37 electrons in a two-dimensional parabolic dot

N = 37 electrons have H = Σ½(pᵢ² + rᵢ²) + ΣV(rᵢⱼ) on ℝ², in oscillator units, with V = 0.25/r for each of 666 pair distances r. The ratio of the oscillator length to the effective Bohr radius is thus 0.25. E is the ground-state energy.

Bounds are rounded outwards (lower ones down, upper ones up), and the constants in the tangent bound in the safe direction. Gaps come from the printed numbers.

Filling shells gives 2 × 1 + 4 × 2 + 6 × 3 + 8 × 4 + 10 × 5 + 7 × 6 = 152 for V = 0, of which 151 is internal. Keeping fractions x of the internal kinetic energy and y of the trap leaves 151√(xy).

Tangent: convexity in r² gives 1/r ≥ 3/(2 × 3.15) − r²/(2 × 3.15³). Over 666 pairs that uses 37 × 0.25/3.15³ ≤ 0.29595 of the trap, so E ≥ 1 + 151√0.70405 + 249.75/3.15, at least 206.98.

Pairs: give them 0.02 of the kinetic energy and 0.3 of the trap, as 0.04p²/37 + 0.3r²/74 + 0.25/r each. Its levels are certified to be at least 0.1232 if even and 0.1233 if odd, and the Young diagram [2¹⁸,1] allows the most even pairs, (666 − 306)/2 = 180. So E ≥ 1 + 151√(0.98 × 0.7) + 180 × 0.1232 + 486 × 0.1233 ≥ 208.16. Giving them everything, as Hall and Post do, yields 157.02.

Onsager: centre a countercharge 37 on the centre of mass, ρ = 0, with surface density ∝ √(4² − ρ²). In the plane its potential is at least 27.75π(1 − ρ²/32)/4, and its self-energy is 410.7π/4. Spreading each electron on a sphere of radius 4/√111 costs at most √111/4. As field energy is positive, ΣV + 0.340544 × ½Σρᵢ² ≥ 0.25 × (483.8445 − 97.4548) up to rounding, so E ≥ 1 + 151√0.659456 + 96.5974, at least 220.21.

From above, average the C(12, 7) determinants of least quanta at internal frequency Ω. By relative quanta q, with 1/r in units of √(πΩ/2):
q | pairs | ⟨1/r⟩ | product
0 | 41.475 | 1 | 41.475
1 | 163.587 | 1/2 | 81.794
2 | 57.800 | 1/2 | 28.900
3 | 159.085 | 3/8 | 59.657
4 | 45.094 | 3/8 | 16.910
5 | 105.098 | 5/16 | 32.843
6 | 25.149 | 5/16 | 7.859
7 | 48.085 | 35/128 | 13.148
8 | 8.804 | 35/128 | 2.407
9 | 10.962 | 63/256 | 2.698
10 | 0.861 | 63/256 | 0.212
The sum is 287.903, so the energy is 1 + 75.5(Ω + 1/Ω) + 90.208√Ω, and Ω = 0.77 gives E ≤ 236.35.

Relative to the shift 236.35 − 152, the gaps are 35% for the tangent, 33% for pairs and 19% for Onsager, so 220.21 ≤ E ≤ 236.35.

For other N:
N | free | tangent point | tangent bound | radius | Onsager | Ω | upper
18 | 52 | 2.65 | 67.05 | 3.4 | 68.53 | 0.81 | 74.87
36 | 146 | 3.15 | 198.35 | 3.95 | 210.71 | 0.77 | 226.29
38 | 158 | 3.2 | 215.68 | 4 | 229.83 | 0.77 | 246.51
74 | 426 | 3.8 | 613.56 | 4.7 | 677.84 | 0.73 | 716.54